Eight spin-½ electrons on Haldane's sphere at 2l = 11 with softened Coulomb repulsion in the n = 1 level, total spin 0

N = 8 spin-½ electrons share the 12 orbitals of one Landau level on a sphere, a finite shell with l = 11/2. That is the value 2l = (3/2) N − 1 of the singlet ν = 2/3 state. With n_m the number of pairs of angular momentum 2l − m (spin triplets for odd m, singlets otherwise), and Haldane's pseudopotentials V_m as coefficients,
H = 0.2767 n₀ + 0.2637 n₁ + 0.2528 n₂ + 0.2432 n₃ + 0.235 n₄ + 0.2281 n₅ + 0.2225 n₆ + 0.2179 n₇ + 0.2144 n₈ + 0.2118 n₉ + 0.2101 n₁₀ + 0.2092 n₁₁.
These are the rounded values for 1/√(r² + 9) (in units of e²/εℓ) in the n = 1 Landau level, with r the chord in magnetic lengths ℓ and radius √(9/2). There is no neutralizing background. Bound the lowest energy E with total spin S = 0.

Bounds are rounded outwards (lower ones down, upper ones up), and the certificate's constant down. Gaps come from the printed numbers, and the shares of the excess are rounded to sum to 100%.

The 12 numbers n_m ≥ 0 sum to 28, of which S(S + 1)/2 + 3N(N − 2)/8 = 18 are triplets. Spread evenly over the pair states they give 6.79791, the mean energy of all 70,785 states with S = S_z = 0. The best S = 0 vector in 11,483 occupation states (2 s) gives E ≤ 6.67607. Gaps to the upper bound are given as shares of the 0.12184 gained below that mean.

Minimizing ⟨H⟩ over mean n_m, under conditions that every state obeys, bounds E from below. The rank-k density multipole has the square G_k = 8 + 2 Σ R_k(m) n_m ≥ 0, where the 6j symbol in R_k(m) = 12(−1)^m{11/2 11/2 11−m; 11/2 11/2 k} makes it a polynomial in x = (11 − m)(12 − m)/71.5 − 1: R₁ = x, R₂ = (429 x² + 6 x − 143)/280. The spin density gives G′_k = 24 + 2 (Σ_triplet − 3 Σ_singlet) R_k n_m ≥ 0.
With G₁ alone, the minimum 6.65713 has n₃ = 40/3, n₄ = 10 and n₅ = 14/3, where R₁ ≈ 0.007, −0.217, −0.413 and G₁ = 0.
With G₁ and G₂ alone, the minimum 6.67362 has n₁ ≈ 8.78, n₄ ≈ 2.43, n₅ ≈ 9.22 and n₆ ≈ 7.57, where R₂ ≈ −0.055, −0.443, −0.259, −0.007 and G₁ = G₂ = 0.
With G₁, …, G₄ alone, the minimum 6.67372 has n₁ ≈ 8.33, n₄ ≈ 5.34, n₅ ≈ 8.59, n₆ ≈ 4.66 and n₁₁ ≈ 1.08, where R₄ ≈ −0.478, 0.276, −0.087, −0.390, 1.000 and G₁ = G₂ = G₄ = 0.
With G₁, …, G₅ alone, the minimum 6.67390 has n₁ ≈ 7.92, n₃ ≈ 0.311, n₄ = 10, n₅ ≈ 3.08, n₇ ≈ 6.65 and n₁₁ ≈ 0.0394, where R₅ ≈ −0.333, 0.168, −0.293, −0.340, 0.390, −1.000 and G₁ = G₂ = G₄ = G₅ = 0.
Each row gives the bound, and the multipole that its minimum violates most (relative to its constant term), both from unrounded n_m.
conditions | E ≥ | gap | worst multipole | time
G_k, k ≤ 1 | 6.65713 | 16% | G₂ = −17 | <1 ms
G_k, k ≤ 2 | 6.67362 | 2.0% | G₄ = −6.6 | 1 ms
G_k, k ≤ 3 | 6.67362 | 2.0% | G₄ = −6.6 | 1 ms
G_k, k ≤ 4 | 6.67372 | 1.9% | G₅ = −8.5 | 2 ms
G_k, k ≤ 5 | 6.67390 | 1.8% | G′₄ = −6.1 | 2 ms
all G_k, G′_k | 6.67395 | 1.7% | all ≥ 0 | 5 ms
Onsager's choice, subtracting the potential's own multipole expansion, gives 6.67318 (gap 2.4%).

A rounded certificate for the full linear program subtracts
0.01851 G₁ + 0.00108 G₂ + 0.00005 G₄ + 0.00006 G₅ + 0.00001 G′₄ − 0.00003 (triplets − 18)
from H, leaving the constant −0.1583800 and pair energies ≥ 0.2440062. So E ≥ 28·0.2440062 − 0.1583800 ≥ 6.67379. The best trial state's excess of 0.00228 over that sits, by unrounded values, in G₂ (36%), G₅ (20%), G₄ (15%), G′₄ (8%), n₂ (7%) and n₉ (5%), with the other 9% in smaller terms. The unrounded certificate, which isn't printed, proves the stronger 6.67395.

For cubic O, O†O + OO† has no three-body part, so it constrains the n_m too. Its positivity for O = a†a†a† (T1: 28 blocks up to 4×4, 60 ms) leaves the bound as it is. Adding O = a†a†a (T2: 33 blocks up to 12×12, 0.1 s) gives 6.67529 (gap 0.64%). In all, 6.67529 ≤ E ≤ 6.67607, with the lower bound from the run with T2, whose own certificate isn't printed.

The mean n_m for m ≤ 9 at each optimum, and the structure factor from all the unrounded n_m (uncertified):
m | x | spread evenly | linear program | + T1, T2 | best trial
0 | 0.85 | 2.95 | 0 | 0.00 | 0.07
1 | 0.54 | 5.73 | 7.87 | 6.85 | 4.74
2 | 0.26 | 2.44 | 0 | 0.76 | 4.75
3 | 0.01 | 4.64 | 0.93 | 4.86 | 4.44
4 | −0.22 | 1.92 | 8.64 | 4.29 | 2.67
5 | −0.41 | 3.55 | 3.97 | 3.89 | 4.10
6 | −0.58 | 1.41 | 0.68 | 2.55 | 1.40
7 | −0.72 | 2.45 | 5.24 | 1.98 | 2.73
8 | −0.83 | 0.90 | 0.68 | 1.73 | 0.78
9 | −0.92 | 1.36 | 0 | 0.26 | 1.63
G_k/8 for k = 1, …, 11, linear program: 0, 0, 1.49, 0, 0, 0.19, 1.17, 1.99, 1.00, 0.47, 0.83.
+ T1, T2: 0.00, 0.08, 0.95, 0.52, 0.31, 0.50, 0.70, 0.97, 0.84, 0.99, 1.16.
Best trial: 0.00, 0.10, 0.49, 0.83, 0.93, 1.04, 1.00, 0.89, 0.80, 0.75, 0.69.

The same conditions, spin by spin:
S | E ≥ | E ≤
0 | 6.67529 | 6.67607
1 | 6.67525 | 6.67716
2 | 6.67518 | 6.67646
3 | 6.67507 | 6.67615
4 | 6.67505 | 6.67775
No spin is excluded for the ground state. A Zeeman term −B S_z forces S = 4 when B > 0.00268.